Ground-state bootstrap of two coupled Kerr oscillators with two-photon driving

Bosonic modes a and b have, with no cut-off on the number of quanta,
  H = a†²a² − 4a†a + 0.5b†²b² + b†b − (b†² + b²) + 0.25(a†b† + ab).
Bound its lowest eigenvalue E₀ on both sides.

Bounds, including derived ones, are rounded outwards (lower ones down, upper ones up). Widths, growth factors and percentages come from the printed numbers, and keep two significant digits.

Means are taken in a ground state, averaged over (a, b) → (−a, −b) and complex conjugation, so they are real. The equations of motion are
  [a, H] = 2a†a² − 4a + 0.25b†
  [b, H] = b†b² + 0.25a† − 2b† + b
Stationarity, ⟨[O, H]⟩ = 0, gives
  O = a²: 4⟨a†a³⟩ − 6⟨a²⟩ + 0.5⟨b†a⟩ = 0
  O = a†b: −2⟨a†b†a²⟩ + ⟨b†²ab⟩ + 0.25⟨a²⟩ − 2⟨ab⟩ + 5⟨b†a⟩ − 0.25⟨b²⟩ = 0
  O = ab: 2⟨a†a²b⟩ + ⟨b†ab²⟩ + 0.25⟨a†a⟩ − 3⟨ab⟩ − 2⟨b†a⟩ + 0.25⟨b†b⟩ + 0.25 = 0
  O = b²: 2⟨b†b³⟩ + 0.5⟨b†a⟩ + 3⟨b²⟩ − 4⟨b†b⟩ − 2 = 0
No operator lowers the ground energy, so ⟨O†[H, O]⟩ ≥ 0:
  O = a: −2⟨a†²a²⟩ + 4⟨a†a⟩ − 0.25⟨ab⟩ ≥ 0
  O = a†: 2⟨a†²a²⟩ + 0.25⟨ab⟩ − 4 ≥ 0
  O = b: −⟨b†²b²⟩ − 0.25⟨ab⟩ + 2⟨b²⟩ − ⟨b†b⟩ ≥ 0
  O = b†: ⟨b†²b²⟩ + 0.25⟨ab⟩ − 2⟨b²⟩ + 3⟨b†b⟩ + 1 ≥ 0
  O = a†a: −0.25⟨ab⟩ ≥ 0
  O = a†b: 2⟨a†²b†a²b⟩ − ⟨a†b†²ab²⟩ − 0.25⟨a†a²b⟩ + 2⟨a†ab²⟩ − ⟨a†b†ab⟩ + 0.25⟨b†ab²⟩ − ⟨b†²b²⟩ − 0.5⟨ab⟩ + 2⟨b²⟩ − 5⟨b†b⟩ ≥ 0

For a short certificate, H equals −7.9 + Σ v†Gv, where the positive pivots of G's Gaussian elimination show that it is a sum of squares:
  v = (b², ab, b†b, a†a, 1), G = [0.4958, 0, 0, 0, −0.71; 0, 0.074, 0, 0, 0.131; 0, 0, 0.0042, −0.037, 0.0929; 0, 0, −0.037, 1, −2.535; −0.71, 0.131, 0.0929, −2.535, 7.728], pivots ≈ 0.50, 0.074, 0.0042, 0.67, 0.053
    v†Gv = a†²a² + 0.5b†²b² − 4.07a†a + 0.131(a†b† + ab) − 0.71(b†² + b²) + 0.19b†b + 7.728
  v = (b, a, b†, a†), G = [0.68, 0.065, −0.29, 0.14; 0.065, 0.028, −0.021, 0; −0.29, −0.021, 0.13, −0.065; 0.14, 0, −0.065, 0.042], pivots ≈ 0.68, 0.022, 0.0043, 0.0046
    v†Gv = 0.07a†a + 0.119(a†b† + ab) − 0.29(b†² + b²) + 0.81b†b + 0.172
So E₀ ≥ −7.9. With squares only, the optimum has ⟨(a†a − 2)(a†a − 3)⟩ = −0.12, which no whole number of quanta allows. Imposing the sign of such products, near the mean numbers that diagonalization gives for the Kerr modes and their total, closes 15% of its distance from the best upper bound found below.

By themselves, squares O†O with O above degree 2 add nothing, since their leading terms can't cancel. They count in the rows that impose both ⟨O†O⟩ ≥ 0 and ⟨O†[H, O]⟩ ≥ 0, which do not use the products. The table has the least and greatest ⟨H⟩ that the constraints allow, for all O up to a degree, from exactly checked semidefinite duals. The width between them is relative to 1.91, the best upper bound's gain over the best coherent state, whose energy is about −5.271.

constraints | free moments | lower | upper | width | seconds
squares only | 25 | −7.402 | none | — | 0.04
squares and such products | 25 | −7.370 | none | — | 0.1
both, degree 2 | 35 | −7.401 | −2.72 | 2.5 | 0.1
both, degree 3 | 76 | −7.31 | −7.05 | 0.14 | 0.7
both, degree 4 | 138 | −7.1840 | −7.147 | 0.019 | 6
both, degree 5 | 225 | −7.18288209 | −7.18288207 | 1.0×10⁻⁸ | 67

A trial state with 30 oscillator states a mode gives E₀ ≤ −7.18288208. With constraints left out at degree 4, each bound's distance from the opposite end of the best interval, [−7.18288209, −7.18288208], grows by the factor in brackets:

restriction | lower | upper
O above degree 2 only annihilates | −7.36 (×160) | −3.49 (×100)
O above degree 2 has at most one creation operator | −7.258 (×67) | −5.72 (×41)
no O above degree 2 mixes modes | −7.31 (×110) | −6.86 (×9.0)
⟨O†[H, O]⟩ ≥ 0 only to degree 3, stationarity kept | −7.1856 (×2.4) | −7.145 (×1.1)
⟨O†O⟩ only to degree 3 | −7.29 (×96) | −7.117 (×1.8)

With ⟨H⟩ at most the trial state's energy, the constraints bound other means, beside uncertified values.

mean of | certified at degree 4 | an optimum with squares only
a†a | [2.330, 2.380] | 2.53
b†b | [1.0167, 1.0250] | 0.91
a†²a² | [3.36, 3.57] | 4.02
a†² + a² | [0.849, 0.881] | 0.57
a†b + b†a | [−1.948, −1.894] | −1.62
a†b† + ab | [−2.514, −2.472] | −1.98
a†b†ab | [2.594, 2.619] | 2.48

The best coherent state, rounded to a = −1.4 and b = 1.1, gives E₀ ≤ −5.246. On the Fock states |2, 0⟩, |2, 2⟩, |2, 4⟩, |3, 1⟩, |3, 3⟩,
  H = [−6, −√2, 0, 0.25√3, 0; −√2, −3, −2√3, 0, 0.75; 0, −2√3, 4, 0, 0; 0.25√3, 0, 0, −5, −√6; 0, 0.75, 0, −√6, 0],
and the vector (1, 0.55, 0.17, −0.51, −0.24) gives E₀ ≤ −6.99. The ratio ⟨a†²a²⟩/⟨a†a⟩² is in [0.593, 0.658], so the number distribution is narrower than Poisson's. The covariance of a†a and b†b is positive, in [0.154, 0.251].